A donor in a square quantum well in a strong magnetic field

A unit charge sits at the origin, and the electron is kept to −0.5 < z < 0.5 by hard walls, with no image forces. In effective atomic units the nonrelativistic electron has H = ½(p + A)² − 100 − 1/r, with A = 100(−y, x, 0), so B = 200, and the lowest Landau level is at 0. In the 3D continuum, enclose E, the second level with L_z = −3.

Bounds, including those on constants and percentages, are rounded outwards (lower ones down, upper ones up), as are the least and greatest depths. Gaps and percentages come from the printed numbers.

Binding is measured from the empty well's second level, 2π² ≈ 19.739209.

The Landau level n costs 200n. Let Vₙ(z) be the attraction's element between levels 0 and n. A unit charge at the origin has V₀ = 10·[(15 − 18ζ² + 12ζ⁴ − 8ζ⁶)g + 30ζ − 16ζ³ + 8ζ⁵]/48, with ζ = 10·|z| and g = √π exp(ζ²) erfc ζ. That peaks at (5/16)√(100π) ≤ 5.54, where (Vₙ/V₀)² = 1/16, 9/640 and 5/1024 for n = 1, 2, 3, and falls as 1/|z| − 0.02/|z|³. On n ≥ 1, a computed matrix norm gives 1/r ≤ 0.43n√B, so the attraction and E use at most 0.43/√200 + 19.740/200 ≤ 0.13 of those levels' cost. Completing the square on them puts E between the second levels of the 1D wells V₀ and
  W = V₀ + Y/0.87,  Y = Σ Vₙχₙ over all n ≥ 1.
Freezing z gives χₙ = Vₙ/(200n), and Schur's test allows the smoothed χₙ = (200n + ½p_z²)⁻¹Vₙ, taken on the whole line. The table's Y is summed from unrounded Vₙ.
z | axial attraction | V₀ | V₁ | V₂ | frozen Y | smoothed Y
0 | ∞ | 5.54 | 1.38 | 0.66 | 0.011 | 0.0095
0.05 | 20.0 | 5.29 | 1.21 | 0.53 | 0.0082 | 0.0074
0.1 | 10.0 | 4.74 | 0.885 | 0.32 | 0.0042 | 0.0042
0.2 | 5.00 | 3.61 | 0.412 | 0.096 | 8.7e-4 | 9.8e-4
0.4 | 2.50 | 2.24 | 0.106 | 0.011 | 5.6e-5 | 6.4e-5

The nodes of u″ = −q²u, q² = 2(depth + ε), count the levels below ε. Take ε = 16.28 with the frozen W's greatest depth in each step, and ε = 16.61 with V₀'s least. Start from u(0) = 0, by symmetry, and carry q and u′/u unrounded.
z | greatest | q | final u′/u | least | q | final u′/u
0 to 0.09 | 5.56 | 6.61 | 9.77 | 4.85 | 6.55 | 9.79
0.09 to 0.13 | 4.87 | 6.50 | 5.74 | 4.37 | 6.48 | 5.77
0.13 to 0.16 | 4.39 | 6.43 | 3.82 | 4.03 | 6.42 | 3.84
0.16 to 0.19 | 4.05 | 6.38 | 2.32 | 3.7 | 6.37 | 2.33
0.19 to 0.21 | 3.72 | 6.32 | 1.44 | 3.51 | 6.34 | 1.46
0.21 to 0.24 | 3.52 | 6.29 | 0.232 | 3.24 | 6.30 | 0.240
0.24 to 0.27 | 3.26 | 6.25 | −0.948 | 3 | 6.26 | −0.944
0.27 to 0.3 | 3.02 | 6.21 | −2.18 | 2.79 | 6.23 | −2.18
0.3 to 0.34 | 2.8 | 6.18 | −4.11 | 2.54 | 6.19 | −4.12
0.34 to 0.38 | 2.56 | 6.14 | −6.78 | 2.33 | 6.15 | −6.81
0.38 to 0.5 | 2.35 | 6.10 | −14100 | 1.86 | 6.08 | 17100 (after a node)
With 0 and 1 nodes in z > 0, 16.28 ≤ E ≤ 16.61.

With fine steps, and χ₁ to χ_N smoothed and used in the trial f(z)(|0⟩ + Σχₙ|n⟩):
N | lower | upper | gap/binding | seconds
0 | 16.4443 | 16.4458 | 0.046% | 0.1
1 | 16.44432 | 16.44498 | 0.020% | 0.2
3 | 16.44432 | 16.44493 | 0.019% | 0.1
10 | 16.44432 | 16.44493 | 0.019% | 0.1
Relative gaps use the electron's binding energy at the best upper bound, 3.294279. The adiabatic approximation, which keeps V₀ alone, has its level between 16.44556 and 16.44572. So the fine steps account for a gap of at most 0.0049%, and that approximation misses between 0.019% and 0.043% of the binding.

The adiabatic state has ⟨V₀⟩ ≈ 3.30 and √⟨z²⟩ ≈ 0.264 (uncertified), and rms distance from the axis √(8/200) ≈ 0.200.

Varying the lower wall's z at fixed width:
lower wall's z | lower | upper
0 | 17.44836 | 17.44872
−0.125 | 16.78834 | 16.78893
−0.25 | 16.35172 | 16.35238
−0.375 | 16.35280 | 16.35344
−0.5 | 16.44432 | 16.44493